A vacancy with 9 nuclei, in a field

An electron spin 1/2 has H = 400 Sᶻ + Σ A S·I (model values, MHz) with 3 × ¹⁴N (I = 1, A = 15) and 6 × ¹⁴N (I = 1, A = 10). Bound the lowest energy E at M = Sᶻ + Σ Iᶻ = −11/2, 1/2 and 9/2.

Bounds are rounded outwards (lower ones down, upper ones up), and the pieces' minima and the coefficients in Hψ/ψ are rounded down. Gains and percentages come from the printed bounds.

A star of bonds has no sign problem, so by Perron–Frobenius each group's total spin K is maximal in the lowest state, K = (3, 6). Give each a piece A S·K + βSᶻ − μm, with m = Sᶻ + Kᶻ. These sum to H − μM if Σβ = 400 + μ, and then E ≥ μM + the sum of their minima. Their lower Breit–Rabi levels are −A/4 − μm − ½√(A²(K+½)² + 2Aβm + β²), or AK/2 ± β/2 − μm in the stretched states m = ±(K+½). With μ = 0, β = (214, 186) gives E ≥ −130.835 − 124.239 = −255.074 at every M.

Barta's bound is E ≥ min Hψ/ψ for any ψ > 0, with the off-diagonal elements made negative. View a group as 2K qubits with n up, and take ψ = Π zⁿ. To the diagonal energy, flip-flops add −Σ|A|z(2K − n)/2 with the electron up, and −Σ|A|n/(2z) with it down.

M = −11/2. The basis state Sᶻ = −1/2, Kᶻ = (1, −6) gives E ≤ −(400 + 15×1 − 10×6)/2 = −177.5. With μ = −7.3 the minima are:
  A = 15, β = 209.7, at m = −1/2: −3.75 − 3.65 − ½√(52.5² − 3145.5 + 209.7²) ≥ −111.785
  A = 10, β = 183, at m = −11/2: −2.5 − 40.15 − ½√(65² − 20130 + 183²) ≥ −108.953
So E ≥ −111.785 − 108.953 + 40.15 = −180.588. With z = (6.306, 1.355), Hψ/ψ is at least:
  electron up, Σn = 3: −217.57 + 54.795n₁ + 11.775n₂, least at (0, 3): −182.245
  electron down, Σn = 4: −147.5 − 8.69n₁ − 8.691n₂, least at (0, 4): −182.264
So E ≥ −182.264 by Barta. Diagonalizing 9 states certifies [−180.3426, −180.3425], with ⟨Kᶻ⟩ ≈ (0.55, −5.56).

M = 1/2. The basis state Sᶻ = −1/2, Kᶻ = (3, −2) gives E ≤ −(400 + 15×3 − 10×2)/2 = −212.5. With μ = −5.24 the minima are:
  A = 15, β = 116, at m = 5/2: −3.75 + 13.1 − ½√(52.5² + 8700 + 116²) ≥ −69.569
  A = 10, β = 278.76, at m = −5/2: −2.5 − 13.1 − ½√(65² − 13938 + 278.76²) ≥ −145.979
So E ≥ −69.569 − 145.979 − 2.62 = −218.168. With z = (6.6, 7.7), Hψ/ψ is at least:
  electron up, Σn = 9: −611.5 + 57n₁ + 43.5n₂, least at (0, 9): −220
  electron down, Σn = 10: −147.5 − 8.637n₁ − 5.65n₂, least at (6, 4): −221.922
So E ≥ −221.922 by Barta. Diagonalizing 14 states certifies [−216.422, −216.421], with ⟨Kᶻ⟩ ≈ (2.53, −1.54).

M = 9/2. The basis state Sᶻ = −1/2, Kᶻ = (3, 2) gives E ≤ −(400 + 15×3 + 10×2)/2 = −232.5. With μ = −4.6 the minima are:
  A = 15, β = 128, at m = 5/2: −3.75 + 11.5 − ½√(52.5² + 9600 + 128²) ≥ −77.015
  A = 10, β = 267.4, at m = 3/2: −2.5 + 6.9 − ½√(65² + 8022 + 267.4²) ≥ −140.298
So E ≥ −77.015 − 140.298 − 20.7 = −238.013. With z = (12.09, 18.63), Hψ/ψ is at least:
  electron up, Σn = 13: −1514.35 + 98.175n₁ + 98.15n₂, least at (1, 12): −238.375
  electron down, Σn = 14: −147.5 − 8.121n₁ − 5.269n₂, least at (6, 8): −238.378
So E ≥ −238.378 by Barta. Diagonalizing 11 states certifies [−235.9821, −235.9820], with ⟨Kᶻ⟩ ≈ (2.77, 2.22).

Each bound's distance from the upper end of E's enclosure, relative to that end's gain below the basis state. The last two bounds optimize a log ψ that is quadratic in the n's:
M | gain | pieces | Barta | quadratic, lower | quadratic, upper
−11/2 | 2.8425 | 8.6% | 68% | −180.3516 (0.32%) | −180.3422 (0.011%)
1/2 | 3.921 | 45% | 140% | −217.14 (18%) | −216.410 (0.28%)
9/2 | 3.482 | 58% | 69% | −236.38 (11%) | −235.9776 (0.13%)